How densely can bosons fill a Landau level with some angular momenta forbidden?

Bosons with two flavours occupy one Landau level of the infinite plane, with magnetic length 1, and m is a pair's relative angular momentum. We bound the greatest filling ν, in particles per flux quantum, at which (a) no pair has m = 0, 1 or 5; (b) no pair has m = 0, 1, 3 or 5; (c) no pair has m = 0, 1, 2, 3, 4 or 5.

Ceilings on ν are rounded up, and ratios come from the printed numbers.

The guiding centres Rⱼ have a structure factor s = ⟨|Σⱼ exp(ik·Rⱼ)|²⟩/N ≥ 0, averaged over angles and without the mean density's peak. Write x = k² and [f] = ∫s f exp(−x/2) dx. A particle has on average aₘ = 2ν − 2(−1)ᵐ + [Lₘ] ≥ 0 partners of relative angular momentum m, with Laguerre's Lₘ(x). Swapping a pair's flavours gives (−1)ᵐ, so the SU(2) generators' structure factor, also nonnegative, has moments [Lₘ]′ = 3 + (1/2)aₘ for even m and −3 − (3/2)aₘ for odd m. A nonnegative function has a nonnegative moment, and adding amplitudes until only ν is left caps ν. Interval arithmetic proves each inequality for all x ≥ 0.

(a) a₀ = a₁ = a₅ = 0. Laughlin's Π(zᵢ − zⱼ)², in one flavour, reaches ν = 1/2.
W = 0.8715L₀ + 0.191L₁ − 0.0005L₂ − 0.0335L₃ − 0.02L₄ − 0.0085L₅ = 1 + 0.033x − 0.306x²/2 + 0.1985x³/6 − (1/16)x⁴/24 + 0.0085x⁵/120 ≥ 0
Y = 0.003L₀ + 0.001L₂ − 0.001L₃ − 0.001L₅ = 0.002 + 0.006x − 0.012x²/2 + 0.011x³/6 − 0.005x⁴/24 + 0.001x⁵/120 ≥ 0

x | 0.5 | 1 | 2 | 3.1 | 4 | 6.4 | 9.3 | 13.6
W | 0.982 | 0.911 | 0.679 | 0.397 | 0.207 | 0.008 | 0.132 | 0.236
Y | 0.004 | 0.004 | 0.002 | 0.001 | 0.003 | 0.015 | 0.035 | 0.336

So 0 ≤ [W] + [Y]′ + 0.032a₃ + 0.02a₄ = 1.422 − 2ν, and ν ≤ 0.7110.

(b) a₀ = a₁ = a₃ = a₅ = 0. Laughlin's Π(zᵢ − zⱼ)², in one flavour, reaches ν = 1/2.
W = 0.8715L₀ + 0.191L₁ − 0.0005L₂ − 0.0335L₃ − 0.02L₄ − 0.0085L₅ = 1 + 0.033x − 0.306x²/2 + 0.1985x³/6 − (1/16)x⁴/24 + 0.0085x⁵/120 ≥ 0
Y = 0.003L₀ + 0.001L₂ − 0.001L₃ − 0.001L₅ = 0.002 + 0.006x − 0.012x²/2 + 0.011x³/6 − 0.005x⁴/24 + 0.001x⁵/120 ≥ 0

x | 0.5 | 1 | 2 | 3.1 | 4 | 6.4 | 9.3 | 13.6
W | 0.982 | 0.911 | 0.679 | 0.397 | 0.207 | 0.008 | 0.132 | 0.236
Y | 0.004 | 0.004 | 0.002 | 0.001 | 0.003 | 0.015 | 0.035 | 0.336

So 0 ≤ [W] + [Y]′ + 0.02a₄ = 1.422 − 2ν, and ν ≤ 0.7110.

(c) a₀ = a₁ = a₂ = a₃ = a₄ = a₅ = 0. Laughlin's Π(zᵢ − zⱼ)⁶, in one flavour, reaches ν = 1/6.
W = 0.41605L₀ + 0.23975L₁ + 0.17085L₂ + 0.09865L₃ + 0.05855L₄ + 0.01875L₅ − 0.00275L₇ = 0.99985 − 1.1861x + 0.94785x²/2 − 0.4241x³/6 + 0.05605x⁴/24 + 0.039x⁵/120 − 0.01925x⁶/720 + 0.00275x⁷/5040 ≥ 0
Y = 0.0003L₀ − 0.0001L₁ + 0.0001L₂ − 0.0001L₃ + 0.0001L₄ − 0.0001L₅ − 0.0001L₇ = 0.0001 + 0.001x − 0.0027x²/2 + 0.0042x³/6 − 0.0039x⁴/24 + 0.0022x⁵/120 − 0.0007x⁶/720 + 0.0001x⁷/5040 ≥ 0

x | 0.5 | 1 | 2 | 2.2 | 4 | 7.1 | 7.9 | 10
W | 0.517 | 0.220 | 0.004 | 0.0002 | 0.145 | 0.041 | 0.003 | 0.422
Y | 0.0003 | 0.0003 | 0.0002 | 0.0003 | 0.001 | 0.001 | 0.002 | 0.010

So 0 ≤ [W] + [Y]′ + 0.0026a₇ = 0.5848 − 1.9997ν, and ν ≤ 0.2925.

Optimized ceilings on ν follow, first from the pair constraints up to a given m, and last with one group of them left out.

Constraints | (a) | (b) | (c) | Time
m ≤ 5 | 0.6961 | 0.6961 | 0.3334 | 0.04 s
m ≤ 7 | 0.6948 | 0.6948 | 0.2902 | 0.04 s
m ≤ 11 | 0.6935 | 0.6935 | 0.2814 | 0.07 s
m ≤ 15 | 0.6923 | 0.6923 | 0.2777 | 0.1 s
m ≤ 19 | 0.6922 | 0.6922 | 0.2776 | 0.1 s
m ≤ 19 without aₘ ≥ 0 | 0.7462 | 0.7259 | 0.2946 | –
m ≤ 19 without the flavour channel | 0.6922 | 0.6922 | 0.2776 | –

So the greatest filling lies (a) between 1/2 and 0.6922, a ratio of 1.38; (b) between 1/2 and 0.6922, a ratio of 1.38; (c) between 1/6 and 0.2776, a ratio of 1.67. With pair constraints alone, the relaxations' optima begin with these uncertified amplitudes, where 0 means under 0.0005:

m | 0 | 1 | 2 | 3 | 4 | 5 | 6 | 7 | 8 | 9
(a) aₘ | 0 | 0 | 5.52 | 0 | 0 | 0 | 0 | 5.12 | 4.58 | 0
(b) aₘ | 0 | 0 | 5.52 | 0 | 0 | 0 | 0 | 5.12 | 4.58 | 0
(c) aₘ | 0 | 0 | 0 | 0 | 0 | 0 | 5.94 | 0 | 0 | 0